Low levels of the attractive Hellmann potential, bounded by tangent power laws

In the continuum in three dimensions, H = −½∇² + V(r) in atomic units, with V(r) = −(1 + 4e^(−5r))/r. A level (n,ℓ) has n radial nodes and angular momentum ℓ. Bound (0,0), (0,1), (1,1), (2,0), (1,2) and (3,0), with errors relative to each level's binding energy.

Bounds are rounded outwards (lower ones down, upper ones up). Errors and gaps come from the printed numbers.

Here V′ = 1/r² + 4(1 + 5r)e^(−5r)/r² is positive, and V″ = −2/r³ − 4(2 + 10r + 25r²)e^(−5r)/r³. If V is a convex function of h(r), each tangent c + a h lies below V and bounds every level from below, by min–max. Concavity gives upper bounds. Any contact radius t is valid. The tables round the best t, and give the tangent's a and c, the level in the potential a h, and the bound that results. Errors are measured from the middle of the node count's intervals, in the last table.

For h = −1/r, rV″ + 2V′ = −100e^(−5r) is negative, so V is concave in h. Then a = 1 + (4 + 20t)e^(−5t) and c = 20e^(−5t). The Coulomb levels give E ≤ c − 0.5a²/N², with N = n + ℓ + 1. This is best where t³V′ = t + 4t(1 + 5t)e^(−5t) equals N².
level | N | t | a | c | level of a h | upper | error
(0,0) | 1 | 0.33 | 3.0357 | 3.841 | −4.608 | −0.76 | 66%
(0,1) | 2 | 4 | 1.00000017 | 0.00000004 | −0.12500004 | −0.12500 | 0.71%
(1,1) | 3 | 9 | 1.0000 | 6×10⁻¹⁹ | −0.055556 | −0.05555 | 0.57%
(2,0) | 3 | 9 | 1.000 | 6×10⁻¹⁹ | −0.05556 | −0.0555 | 28%
(1,2) | 4 | 16 | 1.0000000 | 4×10⁻³⁴ | −0.031250000 | −0.03124999 | 0.0023%
(3,0) | 4 | 16 | 1.000 | 4×10⁻³⁴ | −0.03125 | −0.0312 | 21%

From below, V ≥ −5/r gives E ≥ −12.5/N²: −12.5 for (0,0), −3.13 for (0,1), −1.39 for (1,1), −1.39 for (2,0), −0.782 for (1,2) and −0.782 for (3,0).

A validated node count gives the true levels. They are shown with the gap between the best bounds above, the uncertified mean radius, and the local power 1 + rV″/V′ there:
level | E between | envelope gap | ⟨r⟩ | power
(0,0) | −2.257 and −2.256 | 520% | 0.482 | −1.94
(0,1) | −0.125899 and −0.125898 | 2390% | 4.95 | −1.00
(1,1) | −0.055867 and −0.055866 | 2390% | 12.4 | −1.00
(2,0) | −0.07708 and −0.07707 | 1730% | 9.75 | −1.00
(1,2) | −0.03125072 and −0.03125071 | 2400% | 21.0 | −1.00
(3,0) | −0.03972 and −0.03971 | 1890% | 18.9 | −1.00

Of the five steps between these levels in order of energy, the envelopes prove none. Concavity in −1/r itself (Baumgartner–Grosse–Martin) puts (2,0) below (1,1), in fact by 0.021.